Building the Kantorovich potential of four dipoles on 9 sites of a square lattice

A finite lattice model has four dipoles, at most one per site. The sites are A (2,0), B (4,0), C (5,0), D (0,1), E (1,1), F (2,1), G (3,1), H (4,1), J (0,2):

      A   B C
  D E F G H
  J

The dipolar pair energy 216/r³ is rounded to w = 216, 76, 27, 19, 10, 8, 7, 3, 3, 2, 2, 1 at squared distances r² = 1, 2, 4, 5, 8, 9, 10, 16, 17, 20, 26, 29. The mean occupations are ρ = A 0.6, B 0.4, C 0.2, D 0.2, E 0.4, F 0.8, G 0.8, H 0.4, J 0.2. A plan is a mixture of configurations (lists of occupied sites) with these means, and V is the least mean repulsion of any plan. No quantum state with these occupations has less.

The pair energies are
   B   C  D   E   F   G   H   J
A 27   8 19  76 216  76  19  10
B    216  3   7  19  76 216   2
C         2   3   7  19  76   1
D           216  27   8   3 216
E               216  27   8  76
F                   216  27  19
G                       216   7
H                             3

Given any potential u on the sites, call a configuration's repulsion minus its sum of u its net energy. If c is the lowest of the 126 net energies, averaging gives V ≥ c + Σ u_i ρ_i. Start from the Hartree potential Σ_{j≠i} w_ij ρ_j, rounded: u = A 290, B 226, C 144, D 172, E 305, F 418, G 353, H 312, J 103. The lowest is CDFH, with c = 142 − 144 − 172 − 418 − 312 = −904, so V ≥ −904 + 1211.8 = 307.8.

If every lowest configuration has at most k dipoles in a set S, but ρ(S) > k, raising u on S by δ gains δ(ρ(S) − k), until a fuller configuration ties. Each step scans many sets for an S with a large gain. It lists the configurations that are lowest, then one that ties with them soonest and its present net energy.
1. S = FG has ρ = 1.6 but gets 1 from CDFH. BDFG has 2 there, at 349 − 226 − 172 − 418 − 353 = −820, so δ = 84. Now u = (290, 226, 144, 172, 305, 502, 437, 312, 103), c = −988, V ≥ 358.2.
2. S = AFG has ρ = 2.2 but gets at most 2 from BDFG, CDFH. ADFG has 3 there, at 562 − 290 − 172 − 502 − 437 = −839, so δ = 149. Now u = (439, 226, 144, 172, 305, 651, 586, 312, 103), c = −1286, V ≥ 388.
3. S = EFGHJ has ρ = 2.6 but gets 2 from ADFG, BDFG. AFGJ has 3 there, at 544 − 439 − 651 − 586 − 103 = −1235, so δ = 51. Now u = (439, 226, 144, 172, 356, 702, 637, 363, 154), c = −1388, V ≥ 418.6.
4. S = ABEFH has ρ = 2.6 but gets 2 from ADFG, AFGJ, BDFG. ABFG has 3 there, at 630 − 439 − 226 − 702 − 637 = −1374, so δ = 14. Now u = (453, 240, 144, 172, 370, 716, 637, 377, 154), c = −1416, V ≥ 427.
5. S = CEF has ρ = 1.4 but gets 1 from ABFG, ADFG, AFGJ, BDFG. ACFG has 2 there, at 542 − 453 − 144 − 716 − 637 = −1408, so δ = 8. Now u = (453, 240, 152, 172, 378, 724, 637, 377, 154), c = −1424, V ≥ 430.2.
6. S = BCEFHJ has ρ = 2.4 but gets at most 2 from ABFG, ACFG, ADFG, AFGJ, BDFG. BEFG has 3 there, at 561 − 240 − 378 − 724 − 637 = −1418, so δ = 6. Now u = (453, 246, 158, 172, 384, 730, 637, 383, 160), c = −1436, V ≥ 432.6.
7. S = CDEFHJ has ρ = 2.2 but gets at most 2 from ABFG, ACFG, AFGJ, BDFG, BEFG. AFHJ has 3 there, at 294 − 453 − 730 − 383 − 160 = −1432, so δ = 4. Now u = (453, 246, 162, 176, 388, 734, 637, 387, 164), c = −1444, V ≥ 433.4.
8. S = GH has ρ = 1.2 but gets 1 from ACFG, AFGJ, AFHJ, BDFG, BEFG. AEGH has 2 there, at 422 − 453 − 388 − 637 − 387 = −1443, so δ = 1. Now u = (453, 246, 162, 176, 388, 734, 638, 388, 164), c = −1445, V ≥ 433.6.

The lowest configurations can now be mixed into ρ, and such a plan attains the bound:
probability | configuration | repulsion | sum of u
0.2 | ACFG | 8 + 216 + 76 + 7 + 19 + 216 = 542 | 1987
0.2 | AEGH | 76 + 76 + 19 + 27 + 8 + 216 = 422 | 1867
0.2 | AFHJ | 216 + 19 + 10 + 27 + 19 + 3 = 294 | 1739
0.2 | BDFG | 3 + 19 + 76 + 27 + 8 + 216 = 349 | 1794
0.2 | BEFG | 7 + 19 + 76 + 216 + 27 + 216 = 561 | 2006
Hence V = 0.2·542 + 0.2·422 + 0.2·294 + 0.2·349 + 0.2·561 = 433.6, which is 171.92 below the mean field, Σ_{i<j} w_ij ρ_i ρ_j = 605.52. Relative to that 171.92, the gap was 73% initially, 27% after step 2, 3.8% after step 4, 0.58% after step 6 and 0.12% after step 7.

An error in the potential leaves the bound valid, at this price:
change | a lowest configuration | change in c | change in Σ u_i ρ_i | loss
u_F + 5 | ACFG | −5 | 4 | 1
u_F − 5 | AEGH | 0 | −4 | 4
u_A + 5 | ACFG | −5 | 3 | 2
u_A − 5 | BDFG | 0 | −3 | 3
u_E + 5 | AEGH | −5 | 2 | 3
u_E − 5 | ACFG | 0 | −2 | 2
u_C + 5 | ACFG | −5 | 1 | 4
u_C − 5 | AEGH | 0 | −1 | 1